Bounds from concavity in the Hubbard model on a chain with four-rings and three sites per cell at n = 2/3

Spin-½ electrons move on an infinite one-dimensional lattice with sites A, B and C in each cell. Each cell's bonds, with the far end's cell offset in brackets, are of three types:
  α: A–B
  β: B–C
  γ: A–B(1), B–A(1)
Coordination numbers are 3 for A, 4 for B, and 1 for C.

  H = −Σ_bonds t T_ij + Σ_sites U d_i,

with T_ij = Σ_σ (c†_iσ c_jσ + h.c.), n_i = n_i↑ + n_i↓ and d_i = n_i↑ n_i↓. Here t = 1 and U = 8. There are n = 2/3 electrons per site, or 2 per cell, and e is the ground-state energy per site. What do energy bounds at other values of U prove about w = ⟨∂H/∂U⟩ per site, in any ground state at U = 8?

Bounds on e and w are rounded outwards (lower ones down, upper ones up). Gaps come from the printed numbers.

Here w = (1/3)⟨d_i on A⟩ + (1/3)⟨d_i on B⟩ + (1/3)⟨d_i on C⟩, averaged over equivalent terms. The ground state at U = 8 is a trial state at any other U, so e(U) ≤ e(8) + (U − 8)w. A lower bound at a larger U therefore limits w from below, and one at a smaller U from above.

Lower bounds come from Anderson's argument. In a symmetry-averaged state equivalent terms have equal means, so one cell of H − μ Σ n_i has the same mean as any cluster operator h with the same total coefficient for each type of term. That mean is at least the lowest level of h over all particle numbers. The coefficients are optimized on the sites A0 B0 C0 A1, and then on A0 B0 A1 B1 C1 A2 B2, there with T_ij and S_i·S_j allowed on further pairs (S_i the spin at i), in 1 s a point. Sites are named by position, so B1 is site B of cell 1. Upper bounds are from matrix-product states of bond dimension up to 56. The gap between the two is given relative to the energy that the upper bound gains over uncorrelated sites, filled at random so as to minimize just the on-site terms. These have energy 0.

At U = 8, with sites numbered from 1 as listed, the coefficients on four sites, at μ = 0.32, round to
  h = −T_12 − T_23 − 2 T_24 + 1.67 d_1 + 6.33 d_4 + 8 d_2 + 8 d_3 − 0.12 n_1 − 0.2 n_4 − 0.32 n_2 − 0.32 n_3.
With 0, 1, 2, … electrons the lowest levels are about 0.00, −2.71, −4.007, −4.010, −3.33, −1.53, 4.58, 12.55, 22.08. The proved minimum gives e ≥ [−4.0100 + 0.32 × 2]/3 ≥ −1.124. A separate certificate, not shown, has less rounded coefficients, and its own minimum over all particle numbers gives −1.123.

At U = 16, the coefficients on four sites, at μ = 0.43, round to
  h = −T_12 − T_23 − 2 T_24 + 4.18 d_1 + 11.82 d_4 + 16 d_2 + 16 d_3 − 0.08 n_1 − 0.35 n_4 − 0.43 n_2 − 0.43 n_3.
The levels are about 0.00, −2.83, −3.851, −3.851, −2.67, 1.55, 13.11, 28.38, 45.42. The proved minimum gives e ≥ [−3.8509 + 0.43 × 2]/3 ≥ −0.997.

The table's other lower bounds, including all those on 7 sites, come from separate certificates that are not shown. Unless stated otherwise, what follows uses the better lower bound in each row.
U | lower bound, 4 sites | lower bound, 7 sites | upper bound | gap
0 | −1.633 | −1.311 | – | –
2 | −1.422 | −1.109 | – | –
4 | −1.283 | −0.990 | −0.907 | 9.2%
6 | −1.188 | −0.918 | – | –
8 | −1.123 | −0.873 | −0.789 | 11%
12 | −1.044 | −0.820 | – | –
16 | −0.997 | −0.791 | −0.712 | 11%
24 | −0.947 | −0.761 | – | –
32 | −0.921 | −0.745 | – | –

The chords from U = 8 are:
  to 0: w ≤ (−0.789 + 1.311)/8 ≤ 0.066
  to 2: w ≤ (−0.789 + 1.109)/6 ≤ 0.054
  to 4: w ≤ (−0.789 + 0.990)/4 ≤ 0.051
  to 6: w ≤ (−0.789 + 0.918)/2 ≤ 0.065
  to 12: w ≥ (−0.820 + 0.789)/4 ≥ −0.008
  to 16: w ≥ (−0.791 + 0.789)/8 ≥ −0.001
  to 24: w ≥ (−0.761 + 0.789)/16 ≥ 0.001
  to 32: w ≥ (−0.745 + 0.789)/24 ≥ 0.001
So 0.001 ≤ w ≤ 0.051, from U = 32 and 4. The trial state has 0.018 (uncertified). With four sites the range is −0.006 to 0.106. The short chord to 12 is not the best, and over so small a step the gap 0.084 amounts to 0.021 in w.

At U = 4 the best chords go to 12 and 0: w ≥ (−0.820 + 0.907)/8 ≥ 0.010 and w ≤ (−0.907 + 1.311)/4 ≤ 0.101, against 0.046 in the trial state.
At U = 16 the best chords go to 32 and 8: w ≥ (−0.745 + 0.712)/16 ≥ −0.003 and w ≤ (−0.712 + 0.873)/8 ≤ 0.021, against 0.005 in the trial state.
These two ranges overlap, so they do not prove that w changes at all. Concavity also fills in the table: e(10) is at least the average of −0.873 and −0.820, so at least −0.847, and at most −0.789 + 2 × (0.051) ≤ −0.687.